Forces and potentials from energy bounds for ¹A₁′ and ³A₂″ in two electrons on five charges 1/2 (trigonal bipyramid, R = 3 bohr)

Two electrons move in the continuum around fixed point charges: X(1) and X(2) are the poles of a trigonal bipyramid with every edge R, and X(3), X(4) and X(5) go round its equator, where R = 3. In atomic units Ĥ = h₁ + h₂ + 1/r₁₂, with h = −∇²/2 − (1/2)/r_X(1) − (1/2)/r_X(2) − (1/2)/r_X(3) − (1/2)/r_X(4) − (1/2)/r_X(5). Energies omit the Coulomb energy among the centres, 9·(1/4)/3 + (1/4)/4.899 ≈ 0.801. The point group is D3h, with X(1) at (0, 0, 2.45) and X(3) at (1.73, 0, 0) and the others placed by symmetry. In each of the sectors ¹A₁′ (totally symmetric) and ³A₂″ (transforming like z), the levels are E₀ ≤ E₁ ≤ …, with each multiplet counted once. What does an enclosure of E₀ prove about the exact state?

Bounds are rounded outwards (lower ones and ρ down, upper ones up), and the factor 2λ + 2c − s is rounded up. Relative widths come from the printed numbers.

Certified lower bounds on the levels of h include −0.8874 (1a₁′), −0.6201 (1a₂″), −0.4205 (2a₁′), −0.3718 (3a₁′), −0.2875 (2a₂″) and −0.2049 (3a₂″). Their sums bound the levels of Ĥ, as the repulsion is positive. Bazley's projection, 1/r₁₂ ≥ (Q r₁₂ Q)⁻¹ with Q spanned by the pairs of 35 orbitals, restores part of it:

sector | some low configurations without repulsion | Bazley's E₀ ≥ | Bazley's E₁ ≥
¹A₁′ | (1a₁′)² −1.7748, 1a₁′ 2a₁′ −1.3079, 1a₁′ 3a₁′ −1.2592 | −1.4053 | −1.0723
³A₂″ | 1a₁′ 1a₂″ −1.5075, 1a₁′ 2a₂″ −1.1749, 1a₁′ 3a₂″ −1.0923 | −1.2499 | −1.0434

A normalized ψ of K correlated Gaussians has λ = ⟨Ĥ⟩ and r = (Ĥ − λ)ψ. Even with half its kinetic energy, h is certified to stay above −1.06. So with T the electrons' kinetic energy and any s > 0, Ĥ + c ≥ (T + s)/2 for c = 2.12 + s/2. Given ρ ≤ E₁ and μ ≥ ⟨r|(Ĥ + c)⁻¹|r⟩, the weighted Temple inequality bounds λ − E₀ by ε = μ(ρ + c)/(ρ − λ). Where Bazley's bound on E₀ is closer, ε is the distance to that. The part χ of ψ orthogonal to the exact state lies above ρ and has ⟨χ|Ĥ − E₀|χ⟩ ≤ ε, so ‖χ‖² ≤ b = ε/(ρ − λ) and ⟨χ|T|χ⟩ ≤ τ = 2ε + (2λ + 2c − s)b. By hydrogen's inequality ⟨χ|1/r|χ⟩ ≤ ‖χ‖‖∇χ‖, its 1/r₁₂ is at most √(bτ), and its Σ1/r over both electrons twice that. For an operator A ≥ 0, √⟨A⟩ obeys the triangle inequality, so the exact mean lies between the two values (√⟨ψ|A|ψ⟩ ± √⟨χ|A|χ⟩)², once the larger is divided by 1 − b. Each step is rounded outwards, with μ covering the rounding of λ, and each ± has one more unit in its last digit for the rounding of the root before it.

¹A₁′ has ρ = −1.073, s = 0.5 and c = 2.37. Some smaller bases give:

K | λ | μ | ε | b | τ | √(T in ψ) ± √τ | exact T
16 | −1.39681 | 0.000552 | 0.00222 | 0.00686 | 0.0144 | 0.641 ± 0.121 | [0.27, 0.59]
32 | −1.396989 | 8.15×10⁻⁵ | 0.000327 | 0.00101 | 0.00212 | 0.6407 ± 0.0462 | [0.35, 0.48]
64 | −1.3970169 | 1.11×10⁻⁵ | 0.0000445 | 0.000138 | 0.000290 | 0.6407 ± 0.0172 | [0.388, 0.433]

At K = 128 (140 s), λ = −1.39702023 and μ = 1.41×10⁻⁶. Rounding up, ε = 0.00000565, b = 0.00000565/0.32402023 = 1.75×10⁻⁵, τ = 2·0.00000565 + 1.45·1.75×10⁻⁵ = 3.67×10⁻⁵ and √(bτ) = 2.54×10⁻⁵.

A | mean in ψ | its root ± √(bound in χ) | exact mean | relative width
T | 0.410517 | 0.64072 ± 0.00607 | [0.402, 0.419] | 4.1%
1/r₁₂ | 0.324500 | 0.56965 ± 0.00505 | [0.318, 0.331] | 4.0%
Σ1/r_X(1) | 0.782413 | 0.88454 ± 0.00714 | [0.769, 0.796] | 3.5%
Σ1/r_X(3) | 0.899750 | 0.94855 ± 0.00714 | [0.886, 0.914] | 3.1%

³A₂″ has ρ = −1.044, s = 0.5 and c = 2.37. Some smaller bases give:

K | λ | μ | ε | b | τ | √(T in ψ) ± √τ | exact T
8 | −1.2446 | 0.00274 | 0.0053 | 0.0265 | 0.0573 | 0.715 ± 0.241 | [0.22, 0.94]
16 | −1.24564 | 0.000540 | 0.00356 | 0.0177 | 0.0381 | 0.715 ± 0.197 | [0.26, 0.85]
32 | −1.245829 | 7.26×10⁻⁵ | 0.000477 | 0.00237 | 0.00511 | 0.7151 ± 0.0716 | [0.41, 0.63]

At K = 64 (43 s), λ = −1.2458544 and μ = 9.96×10⁻⁶. Rounding up, ε = 0.0000655, b = 0.0000655/0.2018544 = 0.000325, τ = 2·0.0000655 + 1.75·0.000325 = 0.000700 and √(bτ) = 0.000477.

A | mean in ψ | its root ± √(bound in χ) | exact mean | relative width
T | 0.51132 | 0.7151 ± 0.0266 | [0.474, 0.551] | 15%
1/r₁₂ | 0.24309 | 0.4930 ± 0.0220 | [0.221, 0.266] | 19%
Σ1/r_X(1) | 0.85123 | 0.9226 ± 0.0310 | [0.79, 0.91] | 14%
Σ1/r_X(3) | 0.76602 | 0.8752 ± 0.0310 | [0.71, 0.83] | 16%

The total energy E is E₀ ∈ [λ − ε, λ] plus the centres' own [0.8010, 0.8011]. The virial theorem gives the force on a uniform stretch, −R dE/dR = E + ⟨T⟩:

state | E | E + ⟨T⟩ | dE/dR | the frame tends to
¹A₁′ | [−0.5961, −0.5959] | [−0.1941, −0.1769] | [0.0589, 0.0647] | shrink
³A₂″ | [−0.4450, −0.4447] | [0.0290, 0.1063] | [−0.036, −0.009] | expand

The exact means are ordered (with overlapping ones in braces) as follows.
T: ¹A₁′ < ³A₂″
1/r₁₂: ³A₂″ < ¹A₁′
Σ1/r_X(1): {¹A₁′, ³A₂″}
Σ1/r_X(3): ³A₂″ < ¹A₁′